Relaxation rate of a facilitated spin chain

In equilibrium the sites of an infinite chain independently hold 0 or 1, with probabilities 1/3 and 2/3. Site i is redrawn at rate 1 if at least one of the sets {i − 1, i + 1}, {i − 1, i + 3}, {i + 1, i + 2} and {i + 2, i + 3} holds only 1's, and is frozen otherwise. Bound the generator's gap Δ.

All bounds are rounded outwards (lower ones down, upper ones up). The percentage width comes from the printed bounds, as does the percentage after “at least”, which is rounded down.

Minus the generator is H = Σhᵢ, where hᵢ = g(1 − average over site i), and the rate g depends on the context, which is written with a dot for that site. A site with 111 on its right is always mobile, so that string can spread to free any site, and only constants are invariant.

On 2 free sites (in parentheses) between fixed ones, the nonzero blocks of H are
0(00,01)011 (and 5 more with this spectrum): [[2,−2], [−1,1]]/3, eigenvalues 0, 1
0(00,01,10,11)110 (and 4 more with this spectrum): [[4,−2,−2,0], [−1,3,0,−2], [−1,0,3,−2], [0,−1,−1,2]]/3, eigenvalues 0, 1 (×2), 2
0(01,10,11)100 (and 4 more with this spectrum): [[2,0,−2], [0,2,−2], [−1,−1,2]]/3, eigenvalues 0, 2/3, 4/3

On 3 free sites, the slowest blocks of H are
0(000,001,010,011,100,101,110,111)110 (and 1 more with this spectrum): [[4,−2,−2,0,0,0,0,0], [−1,5,0,−2,0,−2,0,0], [−1,0,3,−2,0,0,0,0], [0,−1,−1,4,0,0,0,−2], [0,0,0,0,4,−2,−2,0], [0,−1,0,0,−1,4,0,−2], [0,0,0,0,−1,0,3,−2], [0,0,0,−1,0,−1,−1,3]]/3, characteristic polynomial x(x − 1)²(x − 2)(3x² − 6x + 2)(3x² − 12x + 11), eigenvalues 0, (3 − √3)/3, 1 (×2), (6 − √3)/3, (3 + √3)/3, …
0(010,011,101,110,111)001: [[2,−2,0,0,0], [−1,3,0,0,−2], [0,0,2,0,−2], [0,0,0,2,−2], [0,−1,−1,−1,3]]/3, characteristic polynomial x(3x − 2)(27x³ − 90x² + 87x − 22), eigenvalues 0, 0.395, 2/3, 1.16, 1.78
0(010,011,100,101,110,111)011: [[2,−2,0,0,0,0], [−1,3,0,0,0,−2], [0,0,4,−2,−2,0], [0,0,−1,3,0,−2], [0,0,−1,0,3,−2], [0,−1,0,−1,−1,3]]/3, characteristic polynomial x(x − 1)²(27x³ − 108x² + 123x − 32), eigenvalues 0, 0.368, 1 (×2), 1.53, 2.10

Upper bounds. A test function Σₓe^(ikx)uₓ gives Δ ≤ f/S, its Dirichlet form over its variance, per site. Below, [w] is 1 where the string w occurs and 0 elsewhere. For u = [000000] at k = 0, f sums probability × rate × |change|² over one direction of each move that contributes: 00000(1→0)011 8/19683 × 1/3 × 4; 00000(1→0)11 8/6561 × 1/3 × 1; 10000(1→0)011 16/19683 × 1/3 × 1. S is the Fourier sum of the covariances at all distances, and both come from unrounded values. The best few distinct bounds from each length of string, with k the best multiple of π/2 or π/3 for each u:
u | mean | covariance at distance 0, 1, … | k | S | f | Δ ≤
[0] | 1/3 | 2/9 | 0 | 2/9 | 128/729 | 64/81
[00] | 1/9 | 8/81, 2/81 | 0 | 4/27 | 80/729 | 20/27
[01] | 2/9 | 14/81, −4/81 | π | 22/81 | 176/729 | 8/9
[000] | 1/27 | 26/729, 8/729, 2/729 | 0 | 46/729 | 32/729 | 16/23
[100] | 2/27 | 50/729, −4/729, −4/729 | π/3 | 50/729 | 136/2187 | 68/75
[0000] | 1/81 | 80/6561, 26/6561, 8/6561, 2/6561 | 0 | 152/6561 | 8/729 | 9/19
[00000] | 1/243 | 242/59049, 80/59049, 26/59049, 8/59049, … | 0 | 158/19683 | 8/2187 | 36/79
[000000] | 1/729 | 0.00137, 0.000455, 80/531441, 26/531441, … | 0 | 1444/531441 | 8/6561 | 162/361
Optimizing u on 2, 3, 7, 9 sites (2, 4, 64, 256 parameters, 0.4 s) gives Δ ≤ 0.686, 0.620, 0.215, 0.189 at k = 0.

Lower bounds. Let εₘ be the least nonzero level of m consecutive terms with the worst fixed boundary. Terms more than 3 apart commute, so their products are ≥ 0, and ‖h‖ ≤ 1. Squaring the block and adding its translates, as Knabe did, then gives Δ ≥ (mεₘ − 3²)/(m − 3), which no length below makes positive. More flexibly, a semidefinite program makes Σᵢⱼhᵢhⱼ/(m − |i − j|) − γΣhᵢ/m + Y⊗1 − 1⊗Y ≥ 0 on the block, where Y acts on the excited states of m − 1 terms, within each class of strings that they connect. Over all translates Y cancels and only distant products are missing, so H² ≥ γH and Δ ≥ γ.
m | largest matrix | εₘ ≥ | that boundary | unknowns in Y | γ | seconds
4 | 16 | 0.3445 | 0…110 | 243 | fails (≈ −0.084) | 0.1
5 | 32 | 0.2859 | 0…110 | 1073 | 0.0752 | 0.7
6 | 64 | 0.2478 | 0…110 | 4497 | 0.114 | 24
7 | 128 | 0.2246 | 0…110 | – | not run | 0.1
8 | 256 | 0.2074 | 0…110 | – | not run | 0.4

What mattered at m = 5. Each version of that inequality is limited by a worst block state (uncertified), whose products at distance 0, 1, … add up to about the best γ, in units of its energy. With Y = 0 it has 20, 19, 16, 26, 19% of its energy on successive terms (averaged over degenerate states), whereas Y forces equal shares.
version | % of its energy in the leading contexts | products by distance | γ
Y = 0 | 0·011: 29, 0·111: 25, 1·111: 25, 1·110: 8, the rest: 13 | 1.000, 0.194, −0.845, −0.821, 0.009 | none
no products beyond distance 3 | 0·011: 22, 0·111: 17, 1·001: 15, 1·111: 13, the rest: 33 | 1.0000, 0.1066, −0.4867, −0.5915 | 0.0285
full | 0·011: 20, 0·111: 17, 1·111: 16, 1·011: 15, the rest: 32 | 1.0000, 0.0905, −0.4643, −0.5723, 0.0212 | 0.0752

So 0.114 ≤ Δ ≤ 0.189, a width of 40% of the upper bound. The level ε₈ exceeds Δ by at least 9.7%.